Ground-state bootstrap of a double well coupled to two harmonic modes

On the whole of ℝ³, with ħ = 1, H = ½(p_x² + p_y² + p_z²) + V and
  V = 0.25(x² − 1)² + 3(y − x)² + (z − x/2)².
Bound the ground energy E₀ on both sides.

Bounds, including derived ones, are rounded outwards (lower ones down, upper ones up). Widths and growth factors come from the printed numbers, and keep two significant digits.

Expanded, V = 0.25x⁴ + 2.75x² − 6xy − xz + 3y² + z² + 0.25. The ground state is invariant under (x, y, z) → (−x, −y, −z). The partial derivatives of V are
  V_x = x³ + 5.5x − 6y − z
  V_y = −6x + 6y
  V_z = −x + 2z
Stationarity, ⟨[H, O]⟩ = 0, gives
  O = xp_x: ⟨p_x²⟩ = ⟨x⁴⟩ + 5.5⟨x²⟩ − 6⟨xy⟩ − ⟨xz⟩
  O = yp_y: ⟨p_y²⟩ = −6⟨xy⟩ + 6⟨y²⟩
  O = zp_z: ⟨p_z²⟩ = −⟨xz⟩ + 2⟨z²⟩
  O = xp_y − yp_x: −⟨x³y⟩ − 6⟨x²⟩ + 0.5⟨xy⟩ + 6⟨y²⟩ + ⟨yz⟩ = 0
  O = xp_z − zp_x: −⟨x³z⟩ − ⟨x²⟩ − 3.5⟨xz⟩ + 6⟨yz⟩ + ⟨z²⟩ = 0
So E₀ = ⟨ε⟩, with ε = 0.75x⁴ + 5.5x² − 12xy − 2xz + 6y² + 2z² + 0.25.

Every state has ⟨O†O⟩ ≥ 0, and the ground state also has ⟨O†[H, O]⟩ ≥ 0, as O cannot lower its energy. For O = ∂_x + W, with a polynomial W, these are ⟨P⟩ ≥ 0 and ⟨N⟩ ≥ 0, where
  P = xV_x + W² − W_x, N = ½V_xx − 2WV_x + 0.5|∇W|², and likewise in the other variables.

From below:
  O = ∂_x + 2x − 1.6y − 0.4z: P₁ = x⁴ + 9.5x² − 12.4xy − 2.6xz + 2.56y² + 1.28yz + 0.16z² − 2
  O = ∂_y − 1.6x + 1.9y − 0.2z: P₂ = 2.56x² − 12.08xy + 0.64xz + 9.61y² − 0.76yz + 0.04z² − 1.9
  O = ∂_z − 0.4x − 0.2y + 1.3z: P₃ = 0.16x² + 0.16xy − 2.04xz + 0.04y² − 0.52yz + 3.69z² − 1.3
  ε − 0.497P₁ − 0.489P₂ − 0.507P₃ = 0.253x⁴ − 0.55446x² − 0.0112xy + 0.01352xz + 0.00811y² − 0.00088yz + 0.03009z² + 2.8322
This equals 2.51 + Σ vᵀGv, where the positive pivots of G's Gaussian elimination show that it is a sum of squares:
  v = (x², 1), G = [0.253, −0.28023; −0.28023, 0.3222], pivots ≈ 0.25, 0.012
  v = (z, y, x), G = [0.03009, −0.00044, 0.00676; −0.00044, 0.00811, −0.0056; 0.00676, −0.0056, 0.006], pivots ≈ 0.030, 0.0081, 7.5×10⁻⁴
Hence E₀ ≥ 2.51.

Give weight 1 to x and weight 2 to y, z and each momentum. Both conditions, for all O up to a total weight, and stationarity, for products of two such O, form a semidefinite program in the moments. Its least and greatest ⟨H⟩ bound E₀, and its duals are checked exactly. The width between the bounds is relative to the zero-point energy, E₀ − min V ≈ 2.79.

constraints | free moments | lower | upper | width | seconds
⟨V⟩ with position moments only | 7 | 0 | none | — | 0.01
weight 2, without ⟨O†[H, O]⟩ ≥ 0 | 6 | 2.55 | none | — | 0.01
weight 2 (8 operators) | 6 | 2.55 | 2.90 | 0.13 | 0.03
weight 3 (14 operators) | 15 | 2.775 | 2.853 | 0.028 | 0.05
weight 4 (35 operators) | 31 | 2.788716 | 2.788824 | 3.9×10⁻⁵ | 0.3
weight 5 (56 operators) | 69 | 2.78874192 | 2.78874254 | 2.2×10⁻⁷ | 1

Trial states give E₀ ≤ 3.341 (Hartree product) and E₀ ≤ 2.78874211 (24 oscillator states a variable). The bootstrap's upper bound passes the first at weight 2.

With constraints left out at weight 4, each bound's distance from the opposite end of the best interval, [2.78874192, 2.78874211], grows by the factor in brackets:

restriction | lower | upper
no O above weight 2 mixes variables | 2.7807 (×310) | 2.851 (×760)
⟨O†O⟩ only without momenta | 1.97 (×31000) | 2.829 (×490)
⟨O†O⟩ only to weight 3 | 2.78837 (×14) | 2.801 (×150)
no O of weight 4 acts on x | 2.7793 (×360) | 2.819 (×370)
no O of weight 4 acts on z | 2.78840 (×13) | 2.7932 (×54)

The same constraints bound other means. The further columns are uncertified.

mean of | certified at weight 4 | a loose optimum at weight 2, without ⟨O†[H, O]⟩ ≥ 0 | Hartree product state
x² | [0.5963, 0.5976] | 1.11 | 0.64
y² | [0.6365, 0.6378] | 1.13 | 0.66
z² | [0.44574, 0.44605] | 0.56 | 0.47
xy | [0.4740, 0.4753] | 0.97 | 0.45
yz | [0.19797, 0.19858] | 0.44 | 0.23
xz | [0.21098, 0.21159] | 0.46 | 0.23
x⁴ | [0.8774, 0.8791] | 1.22 | 0.80
p_x² | [1.10238, 1.10278] | 1.00 | 1.36

O = x + 0.9y + 0.48z − 0.07x³ has zero mean, ⟨O[H, O]⟩ ≤ 0.9144 and ⟨O²⟩ ≥ 2.2226, so E₁ − E₀ ≤ 0.412 (diagonalization gives 0.403). The variance of z is at least 0.445, so the dipole sum rule makes its polarizability at least 4 × 0.445² ≥ 0.792. The harmonic approximation min V + ½Σω, with min V ≈ 0 and ω ≈ 0.88, 1.51, 3.66, gives 3.025, which is provably too high.